Order of two Bloch levels at Γ in a hexagonal lattice with plane group p31m

A particle in the infinite continuum has H = −∇² + V, with

V = −C₁ + 2 C₂
C₁ = cos(3x − 2y) + cos(3x − y) + cos(2x − 3y) + cos(2x + y) + cos(x − 3y) + cos(x + 2y)
C₂ = sin(3x − 2y) + sin(3x − y) − sin(2x − 3y) − sin(2x + y) − sin(x − 3y) − sin(x + 2y)

The coordinates are the phases bᵢ·r of the cell's reciprocal basis, so ∇² = ∂x² + ∂x∂y + ∂y², with energies in units of ħ²b₁²/2m. Reciprocal vectors G = (h, j) have integer entries, and |G|² = h² + hj + j².

At Bloch vector k = (0, 0), sector A is even under (x, y) → (−x, −x + y) and (y, x). Sector B is odd under (−x, −x + y) and (y, x). Bound their lowest levels, E_A and E_B, and Δ = E_B − E_A.

Bounds are rounded outwards (lower ones down, upper ones up). Percentages and bounds on Δ come from the printed numbers.

Term by term V ≥ −(1×6 + 2×6) = −18, and subdividing the cell proves V ≥ v = −6.27.

Sector A has symmetrized waves of kinetic energy 0, 1, 3, …, of which 15 are needed.

function | kinetic energy t | mean square
f₁ = 1 | 0 | 1
f₂ = cos x + cos y + cos(x − y) | 1 | 3/2
f₃ = cos(2x − y) + cos(x − 2y) + cos(x + y) | 3 | 3/2
f₄ = sin(2x − y) − sin(x − 2y) − sin(x + y) | 3 | 3/2
f₅ = cos(3x − 2y) + cos(3x − y) + cos(2x − 3y) + cos(2x + y) + cos(x − 3y) + cos(x + 2y) | 7 | 3
f₆ = sin(3x − 2y) + sin(3x − y) − sin(2x − 3y) − sin(2x + y) − sin(x − 3y) − sin(x + 2y) | 7 | 3
f₇ = cos(4x − 2y) + cos(2x − 4y) + cos(2x + 2y) | 12 | 3/2
f₈ = sin(4x − 2y) − sin(2x − 4y) − sin(2x + 2y) | 12 | 3/2
f₉ = cos 4x + cos 4y + cos(4x − 4y) | 16 | 3/2
f₁₀ = cos(5x − 4y) + cos(5x − y) + cos(4x − 5y) + cos(4x + y) + cos(x − 5y) + cos(x + 4y) | 21 | 3
f₁₁ = cos 5x + cos 5y + cos(5x − 5y) | 25 | 3/2
f₁₂ = cos(6x − 3y) + cos(3x − 6y) + cos(3x + 3y) | 27 | 3/2
f₁₃ = sin(6x − 3y) − sin(3x − 6y) − sin(3x + 3y) | 27 | 3/2
f₁₄ = cos(6x − 4y) + cos(6x − 2y) + cos(4x − 6y) + cos(4x + 2y) + cos(2x − 6y) + cos(2x + 4y) | 28 | 3
f₁₅ = sin(6x − 4y) + sin(6x − 2y) − sin(4x − 6y) − sin(4x + 2y) − sin(2x − 6y) − sin(2x + 4y) | 28 | 3

C₁f₁ = f₅
C₂f₁ = f₆
Vf₁ = −f₅ + 2 f₆
C₁f₆ = −f₄ − f₆ − f₈ + f₁₃ + (1/2) f₁₅
C₂f₆ = 3 f₁ + f₂ − f₃ − f₅ − f₇ + f₉ + f₁₀ + f₁₁ − f₁₂ − (1/2) f₁₄
Vf₆ = 6 f₁ + 2 f₂ − 2 f₃ + f₄ − 2 f₅ + f₆ − 2 f₇ + f₈ + 2 f₉ + 2 f₁₀ + 2 f₁₁ − 2 f₁₂ − f₁₃ − f₁₄ − 0.5 f₁₅

So f₁ has energy θ = 0, and squared couplings (after normalization) w₅ = 1²×3 = 3 and w₆ = 2²×3 = 12. Orthogonal to f₁ and f₆, H ≥ t + v ≥ 1 − 6.27 = −5.27. So E = −5.49 is a lower bound if the Schur complement of H − E on f₁ and f₆ is nonnegative. Each other function lowers that by at most the product of its couplings over t + v − E, which leaves [[a, b], [b, c]], with
a = 5.49 − 3/6.22 ≥ 5.007
c = 40.47 − 6/0.22 − 7.5/2.22 − 12/6.22 − 7.5/11.22 − 6/15.22 − 12/20.22 − 6/24.22 − 7.5/26.22 − 3.75/27.22 ≥ 5.561
|b| = |6 − 6/6.22| ≤ 5.036
As a > 0 and ac ≥ b², E_A ≥ −5.49. From above, f₁ + u f₆ has energy (12 u + 24 u²)/(1 + 3 u²), and u = −0.22 gives E_A ≤ −1.29.

Sector B starts at t = 1, 4, 7, …, of which eleven are needed.

function | t | mean square
g₁ = sin x − sin y − sin(x − y) | 1 | 3/2
g₂ = sin 2x − sin 2y − sin(2x − 2y) | 4 | 3/2
g₃ = cos(3x − 2y) − cos(3x − y) − cos(2x − 3y) + cos(2x + y) + cos(x − 3y) − cos(x + 2y) | 7 | 3
g₄ = sin(3x − 2y) − sin(3x − y) + sin(2x − 3y) − sin(2x + y) − sin(x − 3y) + sin(x + 2y) | 7 | 3
g₅ = sin 3x − sin 3y − sin(3x − 3y) | 9 | 3/2
g₆ = cos(4x − 3y) − cos(4x − y) − cos(3x − 4y) + cos(3x + y) + cos(x − 4y) − cos(x + 3y) | 13 | 3
g₇ = sin(4x − 3y) − sin(4x − y) + sin(3x − 4y) − sin(3x + y) − sin(x − 4y) + sin(x + 3y) | 13 | 3
g₈ = cos(5x − 3y) − cos(5x − 2y) − cos(3x − 5y) + cos(3x + 2y) + cos(2x − 5y) − cos(2x + 3y) | 19 | 3
g₉ = sin(5x − 3y) − sin(5x − 2y) + sin(3x − 5y) − sin(3x + 2y) − sin(2x − 5y) + sin(2x + 3y) | 19 | 3
g₁₀ = cos(5x − 4y) − cos(5x − y) − cos(4x − 5y) + cos(4x + y) + cos(x − 5y) − cos(x + 4y) | 21 | 3
g₁₁ = sin(5x − 4y) − sin(5x − y) + sin(4x − 5y) − sin(4x + y) − sin(x − 5y) + sin(x + 4y) | 21 | 3

C₁g₁ = g₂ + (1/2) g₄ − g₅ − (1/2) g₇
C₂g₁ = −(1/2) g₃ + (1/2) g₆
Vg₁ = −g₂ − g₃ − 0.5 g₄ + g₅ + g₆ + 0.5 g₇
C₁g₂ = g₁ − g₅ + (1/2) g₇ − (1/2) g₉ − (1/2) g₁₁
C₂g₂ = (1/2) g₆ + (1/2) g₈ + (1/2) g₁₀
Vg₂ = −g₁ + g₅ + g₆ − 0.5 g₇ + g₈ + 0.5 g₉ + g₁₀ + 0.5 g₁₁

Here θ = 1, and w₂ = 1² = 1, w₃ = 1²×2 = 2, w₄ = 0.5²×2 = 0.5, w₅ = 1² = 1, w₆ = 1²×2 = 2 and w₇ = 0.5²×2 = 0.5. Keeping g₁ and g₂, with E = −1.28 below 7 − 6.27:
a = 2.28 − 2.5/2.01 − 1/4.01 − 2.5/8.01 ≥ 0.474
c = 5.28 − 1/4.01 − 2.5/8.01 − 2.5/14.01 − 2.5/16.01 ≥ 4.383
|b| = |−1 − 1/4.01 − 1.5/8.01| ≤ 1.437
As a > 0 and ac ≥ b², E_B ≥ −1.28. From above, g₁ + u g₂ has energy (1 − 2 u + 4 u²)/(1 + u²), and u = 0.3 gives E_B ≤ 0.70.

So far 0.01 ≤ Δ ≤ 6.19, which already puts A lower. Now let P project on a sector's n functions of least kinetic energy, listed above or not. Ritz's upper bound ignores the rest. Schur's lower bound keeps the couplings to them, but lowers V to −6.27 among them. Aronszajn's lowers W = V + 6.27 ≥ 0 to WP(PWP)⁻¹PW, and also bounds the second level, which Temple's inequality needs.

sector | n | Ritz (upper) | Schur | Aronszajn | Temple | (upper − best lower)/splitting | time
A | 1 | 0.00 | −5.28 | −5.28 | no bound | 362% | 3 ms
A | 4 | −0.44 | −3.98 | −2.70 | no bound | 155% | 3 ms
A | 10 | −1.56 | −1.72 | −1.69 | −6.73 | 8.9% | 2 ms
A | 22 | −1.6499 | −1.6515 | −1.6514 | −1.7465 | 0.10% | 4 ms
A | 49 | −1.6511910 | −1.6511931 | −1.6511931 | −1.6514733 | 0.00014% | 7 ms
B | 1 | 1.00 | −2.68 | −2.43 | no bound | 235% | 3 ms
B | 4 | 0.20 | −0.72 | −0.55 | −1.78 | 51% | 2 ms
B | 10 | −0.167 | −0.202 | −0.200 | −0.344 | 2.3% | 4 ms
B | 22 | −0.19351 | −0.19372 | −0.19371 | −0.19580 | 0.014% | 4 ms
B | 51 | −0.19369147 | −0.19369156 | −0.19369156 | −0.19369357 | 6.2×10⁻⁶% | 7 ms

Hence 1.45749944 ≤ Δ ≤ 1.45750163, and A is lower. Among all the levels at this k (uncertified), E_A is band 1 and E_B is band 7.

First-order perturbation theory gives Δ = 1. Second order gives 0 − 15/7 ≈ −2.143 for A, which is provably too low, by about 34% of |Δ|. For B it gives 1 − 1/3 − 2.5/6 − 1/8 − 2.5/12 ≈ −0.083, which is provably too high, by about 7.6% of |Δ|.

Against E_B ≈ −0.19369, at n = 10 the Ritz value, −0.16738, is 0.02631 too high and the Schur bound, −0.20124, is 0.00755 too low. The omitted part of the state has mean kinetic energy 26 and mean potential −1.0 (uncertified), where the bound assumes −6.27. Giving every omitted function the least of their kinetic energies, 21, makes the Schur bound −0.21335, which multiplies its error by 2.6. Using the floor −18 instead makes the Schur bound −0.27590, which multiplies its error by 11.